Smearing bounds for a quantum plasma of three species

Point charges Z fill space on a rigid background of charge density −3/(4πr_s³), with Coulomb forces, in Hartree units. We bound the ground-state energy per particle, ε, at r_s = 0.06, 0.4, 2 and 10.

Species | Fixed share | Z | Mass | Statistics
A | 0.2 | 1 | 1 | Bose
B | 0.1 | 4 | 2 | Fermi, one flavour
C | 0.7 | 5 | 5 | Fermi, two flavours

Bounds are rounded outwards (lower ones down, upper ones up) unless marked ≈, and each species' trial energy is rounded up. Gaps come from the printed numbers.

Following Lieb and Narnhofer, smear each charge over a radius R, with a share Q(y) of it within yR. By Newton's theorem that lowers the repulsion, and with the self-energies Z²α/R added the electrostatic energy is positive. Here α = (1 + ∫₀¹Q²/y² dy)/2. The background costs ZβR²/(2r_s³) more, with β = ∫₀¹y² dQ. The best R = r_s∛(Zα/β) bounds the potential energy by −cZ^(5/3)/r_s, where c = (3/2)∛(α²β).

(a) The density ∝ (1 + 3y³) has Q = (2/5)y³ + (3/5)y⁶, so Q²/y² = (4/25)y⁴ + (12/25)y⁷ + (9/25)y¹⁰. Then 2α = 1 + 4/125 + 3/50 + 9/275 = 3093/2750, and β = 6/25 + 9/20 = 69/100. So ∛(α/β) = 0.9341 and c ≤ 0.9031.

(b) The density ∝ (1 + 2y)(1 − y)/y² has Q = (6/5)y + (3/5)y² − (4/5)y³, so Q²/y² = 36/25 + (36/25)y − (39/25)y² − (24/25)y³ + (16/25)y⁴. Then 2α = 1 + 36/25 + 18/25 − 13/25 − 6/25 + 16/125 = 316/125, and β = 2/5 + 3/10 − 12/25 = 11/50. So ∛(α/β) = 1.791 and c ≤ 1.0586.

(c) The density ∝ y(1 + 4y³)(1 − y³) has Q = (35/39)y⁴ + (20/13)y⁷ − (56/39)y¹⁰, so Q²/y² = (1225/1521)y⁶ + (1400/507)y⁹ − (320/1521)y¹² − (2240/507)y¹⁵ + (3136/1521)y¹⁸. Then 2α = 1 + 175/1521 + 140/507 − 320/19773 − 140/507 + 3136/28899 = 50400/41743, and β = 70/117 + 140/117 − 140/117 = 70/117. So ∛(α/β) = 1.003 and c ≤ 0.9029.

The uniform ball has α = β = 3/5 and c = 9/10, the best of these. Here ⟨Z^(5/3)⟩ = 0.2 + 0.1 × 10.079 + 0.7 × 14.620 = 11.442, which one radius for all would raise to ∛(⟨Z²⟩²⟨Z⟩) = ∛(19.3² × 4.1) = 11.516. Ideal Fermi seas bound the kinetic energy by (0.1 × 0.073758 + 0.7 × 0.068011)/r_s² ≈ 0.054984/r_s². From above, fermions take the best of a Fermi sea, a polarized one and a polarized determinant of Gaussians on a bcc lattice while bosons take a Bogoliubov state or a bcc crystal of Gaussians. The species are either mixed but independent, or apart in neutral domains, and the table has each one's energy per particle.

r_s | 0.06 | 0.4 | 2 | 10
ε ≥, uniform balls of one radius | −157.5 | −25.57 | −5.169 | −1.036
ε ≥, (a) | −157.0 | −25.49 | −5.153 | −1.033
ε ≥, (b) | −186.7 | −29.94 | −6.043 | −1.211
ε ≥, (c) | −157.0 | −25.49 | −5.152 | −1.033
ε ≥, uniform balls with R ∝ ∛Z | −156.4 | −25.41 | −5.136 | −1.030
A mixed | −1.3 (Bogoliubov) | −0.27 (Bogoliubov) | −0.061 (Bogoliubov) | −0.022 (crystal)
B mixed | −24.1 (sea) | −7.77 (crystal) | −1.843 (crystal) | −0.394 (crystal)
C mixed | −113.1 (crystal) | −25.58 (crystal) | −5.721 (crystal) | −1.198 (crystal)
ε ≤, mixed | −81.8 | −18.73 | −4.201 | −0.882
A apart | −3.0 (Bogoliubov) | −0.65 (Bogoliubov) | −0.157 (Bogoliubov) | −0.042 (crystal)
B apart | −0.2 (sea) | −14.20 (crystal) | −3.763 (crystal) | −0.835 (crystal)
C apart | −116.6 (crystal) | −26.81 (crystal) | −6.017 (crystal) | −1.262 (crystal)
ε ≤, apart | −82.2 | −20.31 | −4.619 | −0.975
best gap/(0.9⟨Z^(5/3)⟩/r_s) | 43% | 20% | 10% | 5.3%